Ground-state energy of soft matter in 8 dimensions with the flat-topped repulsion exp(−(r/1.18)³)

Identical classical particles lie in 8 dimensions at mean density 1, with the pair energy v(r) = exp(−(r/1.18)³). They may coincide. Bound e₀, the infimum of the energy per particle e over all periodic configurations, with any cell and any number of particles in it.

Bounds are rounded outwards (lower ones down, upper ones up). Unless stated otherwise, gaps come from the printed bounds.

Poisson summation gives, for any smooth and rapidly falling radial h,
e = [ĥ(0) − h(0)]/2 + ½ Σ n (v − h)(r) + ½ Σ m ĥ(k),
where n is the mean number of partners at distance r, m ≥ 0 is the Bragg intensity at |k| > 0 (1 for each reciprocal vector of a lattice), and transforms use exp(−2πik·x). The first term is Cohn and Kumar's bound if h ≤ v and ĥ ≥ 0. Numerically v̂(0) = 61.21, and v̂ dips to −0.082 at k = 0.96, so h = v isn't allowed. The E₈ crystal has its first Bragg shell at 1.414, and putting that at the dip would take (1.414/0.96)⁸ = 22 particles per site.

The best trial crystal from a wider scan, and four of its rivals, with each pair on a site costing v(0) = 1. Both v and e use the unrounded r, and e covers all shells, with the tail bounded.
crystal | per site | first three r (n) on other sites | v(r) | e, at most
E₈ | 23 | 2.093 (5520), 2.96 (49680), 3.625 (154560) | 0.00378, 1.40×10⁻⁷, <10⁻¹² | 21.427450
E₈ | 22 | 2.081 (5280), 2.943 (47520), 3.605 (147840) | 0.00414, 1.82×10⁻⁷, <10⁻¹² | 21.4384
E₈ | 24 | 2.104 (5760), 2.975 (51840), 3.644 (161280) | 0.00345, 1.09×10⁻⁷, <10⁻¹² | 21.4463
E₈ | 21 | 2.069 (5040), 2.926 (45360), 3.584 (141120) | 0.00455, 2.38×10⁻⁷, <10⁻¹² | 21.4813
E₈ | 25 | 2.115 (6000), 2.991 (54000), 3.663 (168000) | 0.00316, 8.5×10⁻⁸, <10⁻¹² | 21.4929

A certificate of degree 3. With x = 0.5πr² and y = πk²/0.5, the transform takes x, x², x³ times e⁻ˣ to 4 − y, 20 − 10y + y², 120 − 90y + 18y² − y³ times 0.5^(−4) e⁻ʸ. So
h = (0.995 + 0.0264x + 0.176x² − 0.0191x³) e⁻ˣ has
ĥ = 0.5^(−4) (2.3286 − 0.0674y − 0.1678y² + 0.0191y³) e⁻ʸ.
Interval arithmetic proves h ≤ v and ĥ ≥ 0. It's nearly tight at r = 0 (v = 1.000, h = 0.9950), r = 2.27 (v = 0.0008094, h = 0.0007971) and k = 0.99 (ĥ = 0.00036). With ĥ(0) = 37.258 it gives e₀ ≥ 18.1.

Higher degrees, verified in the same way, with the best of five widths. Gaps are relative to the correlation energy, 9.178, by which the upper bound undercuts the 30.605 of uncorrelated particles. The shells (uncertified) are the first with a weight over 0.001 in the relaxed optimum, the cheapest n, m ≥ 0 that obey Poisson's formula to that degree. No configuration need have them.
degree | x/πr² | r (n) | k (m) | lower bound | gap | seconds (for that width)
3 | 0.5 | 0 (25.8), 2.265 (1.28×10⁴) | 0.985 (416) | 18.34 | 34% | 0.07
7 | 0.5 | 0 (23.1), 2.128 (6578), 3.16 (119608) | 0.959 (270), 1.407 (3927) | 20.838 | 6.4% | 0.09
15 | 0.6 | 0 (21.8), 2.092 (5521), 2.969 (5.25×10⁴) | 0.957 (242), 1.357 (2267) | 21.3920 | 0.39% | 0.1
27 | 0.5 | 0 (21.9), 2.091 (5488), 2.958 (4.95×10⁴) | 0.956 (240), 1.353 (2165) | 21.42532 | 0.023% | 0.3
41 | 0.5 | 0 (21.9), 2.091 (5486), 2.957 (4.94×10⁴) | 0.956 (240), 1.353 (2160) | 21.427049 | 0.0044% | 0.8
So 21.427049 ≤ e₀ ≤ 21.427450.

The gap, from unrounded values, shell by shell in the best trial state:
shell | n or m | share of gap
r = 0 | 22 | 2.3%
r = 2.093 | 5520 | 31.2%
r = 2.96 | 49680 | 9.0%
k = 0.956 | 240 | 25.4%
k = 1.351 | 2160 | 8.3%
k = 1.655 | 6720 | 1.7%
Farther shells supply 22.1%.

The last h also proves e₀ ≥ 21.927049ρ − 0.5 at every density ρ. If no two particles are closer than r₀, h ≤ v is only needed beyond it, and degree 41 gives e ≥ 21.4539 for r₀ = 0.05. So no configuration that keeps all particles 0.05 apart can reach e₀.